The ground-state spin of spins 1/2 on a 12-site fragment of the face-centred cubic lattice

All 12 sites have spin s = 1/2. H = Σ J Sᵢ·Sⱼ over 18 bonds:
J = 2 on 4–6, 5–7, 8–11
J = 1 on 1–3, 1–4, 2–3, 4–5, 4–7, 4–8, 5–6, 5–9, 5–11, 6–8, 6–11, 7–8, 7–11, 9–12, 10–12
Without diagonalizing, which total spin from 0 to 6 has the least energy E(S)? M is the total Sᶻ.

Bounds are rounded outwards (lower ones down, upper ones up). Differences and the percentage come from the printed bounds.

Lieb–Mattis fails on the loop 4–5–6–4, with its 3 antiferromagnetic bonds. A best collinear state turns 3, 4, 7, 9, 10, 11 down and frustrates 4–7, 5–6, 6–8, 7–11, for an energy −5.25 + 2×1 = −3.25 and |M| = 0. Others tie with it at |M| = 1.

S(A) sums the spins on the sites A, and a ⊗ b → c gives the sizes of two spins and of their sum. In a coupled state Sᵢ acts as gᵢS(A) (projection theorem), with g = 1 at first. Joining A to B adds the energy K times the product S(A)·S(B), where K = Σ J gᵢgⱼ over the bonds between them:
  Align S(1,2) to 1: g = 1/2.
  Align S(9,10) to 1: g = 1/2.
  S₈ with S₁₁, 1/2 ⊗ 1/2 → 0: product (0 − 0.75 − 0.75)/2 = −0.75, K = 2, energy −1.5.
  S₄ with S₆, 1/2 ⊗ 1/2 → 0: product (0 − 0.75 − 0.75)/2 = −0.75, K = 2, energy −1.5.
  S₅ with S₇, 1/2 ⊗ 1/2 → 0: product (0 − 0.75 − 0.75)/2 = −0.75, K = 2, energy −1.5.
  S(1,2) with S₃, 1 ⊗ 1/2 → 1/2: product (0.75 − 2 − 0.75)/2 = −1, K = 2×1×(1/2) = 1, energy −1; g scales by (2 − 1)/0.75 = 4/3 and −1/3.
  S(1,2,3) with S₁₂, 1/2 ⊗ 1/2 → 1: product (2 − 0.75 − 0.75)/2 = 0.25, K = 0, energy 0; g scales by 1/2 and 1/2.
  S(1,2,3,12) with S(9,10), 1 ⊗ 1 → 0: product (0 − 2 − 2)/2 = −2, K = 2×1×(1/2)×(1/2) = 0.5, energy −1.
So min E ≤ −3×1.5 − 2×1 = −6.5, with S = 0. A matrix-product state certifies E(1) ≤ −6.8895. Any sector with a lower bound above that is out.

Split H − 2M into solvable pieces, whose minima add up to a lower bound. M′ is a piece's own M:
  S₁·S₃ − M′ is least at 1/2 ⊗ 1/2 → 0: −3/4 − 1×0 = −3/4; likewise S₉·S₁₂
  (19/22) S₁·S₄ − (19/22)M′ is least at 1/2 ⊗ 1/2 → 0: (19/22)×(−3/4) − (19/22)×0 = −57/88; likewise S₅·S₉
  S₂·S₃ − M′ is least at 1/2 ⊗ 1/2 → 0: −3/4 − 1×0 = −3/4; likewise S₁₀·S₁₂
  (1/11) S₄·S(1,6) − (3/22)M′ is least at 1/2 ⊗ 1 → 1/2: (1/11)×(−1) − (3/22)×(1/2) = −7/44; likewise S₅·S(7,9)
  (7/33) S₄·S(6,7) − (7/22)M′ is least at 1/2 ⊗ 1 → 1/2: (7/33)×(−1) − (7/22)×(1/2) = −49/132; likewise S₅·S(6,7)
  (1/22) S₄·S(1,6,7,8) is least at 1/2 ⊗ 2 → 3/2: (1/22)×(−3/2) = −3/44; likewise S₅·S(6,7,9,11)
  (1/66) S₈·S(4,11) is least at 1/2 ⊗ 1 → 1/2: (1/66)×(−1) = −1/66; likewise S₁₁·S(5,8)
  (1/4) S(4,5,6)² is least at spin 1/2: (1/4)×(3/4) = 3/16; likewise S(4,5,7)²
  (31/132) S(4,6,8)² is least at spin 1/2: (31/132)×(3/4) = 31/176; likewise S(5,7,11)²
  (1/132) S(4,7,8)² is least at spin 1/2: (1/132)×(3/4) = 1/176; likewise S(5,6,11)²
  (35/132) S(6,8,11)² − (6/11)M′ is least at spin 1/2: (35/132)×(3/4) − (6/11)×(1/2) = −13/176; likewise S(7,8,11)²
  (5/22) S(4,5)·S(6,7) − (5/22)M′ is least at 1 ⊗ 1 → 0: (5/22)×(−2) − (5/22)×0 = −5/11
  (5/11) S(4,11)·S(6,8) − (5/11)M′ is least at 1 ⊗ 1 → 0: (5/11)×(−2) − (5/11)×0 = −10/11; likewise S(5,8)·S(7,11)
Bonds in several pieces get their full J: 19/22 + 1/11 + 1/22 = 1 on 1–4; 2×1/2 = 1 on 4–5; 1/2 + 31/66 + 5/11 + 5/22 + 7/33 + 1/11 + 1/22 = 2 on 4–6; 1/2 + 5/22 + 7/33 + 1/22 + 1/66 = 1 on 4–7; 31/66 + 5/11 + 1/22 + 2×1/66 = 1 on 4–8; 35/66 + 31/66 = 1 on 6–8; 35/66 + 5/11 + 1/66 = 1 on 6–11; 2×35/66 + 2×5/11 + 2×1/66 = 2 on 8–11 (and bonds equivalent by symmetry). The pieces' fields total 1 + 19/22 + 3/22 = 2 on 1, 9; 1 on 2, 10; 2×1 = 2 on 3, 12; 19/22 + 5/11 + 7/22 + 5/22 + 3/22 = 2 on 4, 5; 6/11 + 5/11 + 2×7/22 + 5/22 + 3/22 = 2 on 6, 7; 2×6/11 + 2×5/11 = 2 on 8, 11. The field missing on single spins costs at most 2×1×(1/2) = 1. Subtract the squares' s(s+1) terms, 75/22. The sum is −2×3/4 − 2×57/88 − 2×3/4 − 2×7/44 − 2×49/132 − 2×3/44 − 2×1/66 + 2×3/16 + 2×31/176 + 2×1/176 − 2×13/176 − 5/11 − 2×10/11 − 1 − 75/22 = −511/44, so at M = S, E(S) ≥ −511/44 + 2S. That reaches −6.8895 at S ≈ 2.36, and excludes S ≥ 3.

A moment bound minimizes ⟨H⟩ requiring only ⟨O†O⟩ ≥ 0 for spin polynomials O of a given degree (at degree 3, scalars and vectors on connected sites), and that S² acts as S(S+1) in the moments used. Optimality adds two facts about a sector's lowest state: ⟨[H, Sᵢ·Sⱼ×Sₖ]⟩ = 0, and ⟨[O, [H, O]]⟩ ≥ 0 for O = Σ c Sᵢ·Sⱼ. Certified bounds on E(S) (costs are for S = 1):
S | multiplets | degree 1 (36 moments, <0.1 s) ≥ | degree 2 (801, 0.7 s) ≥ | + optimality (801, 1 s) ≥ | + degree 3 (1531, 4 s) ≥ | trial ≤
0 | 132 | −10.4492 | −6.8656 | −6.8602 | −6.8553 | −6.8551
1 | 297 | −10.6389 | −6.9042 | −6.8975 | −6.8898 | −6.8895
2 | 275 | −10.1417 | −5.6858 | −5.6330 | −5.5274 | −5.4862
The spins not listed are already excluded.

Degree 1 removes none; degree 2 removes S = 0 and 2. E(1) is enclosed to 0.0003 (0.0044% of 6.8895). So the ground state has S = 1. The lowest level of another spin lies between −6.8553 + 6.8895 = 0.0342 and −6.8551 + 6.8898 = 0.0347 higher.

Uncertified mean ⟨Sᶻᵢ⟩ at M = S = 1 in the last relaxation (trial state in brackets): 0.33 (0.33) on {1,9}, 0.31 (0.31) on {2,10}, −0.17 (−0.17) on {3,12}, −0.11 (−0.11) on {4,5}, 0.14 (0.14) on {6,7}, −0.003 (−0.003) on {8,11}. Over all sites they add up to M, apart from rounding.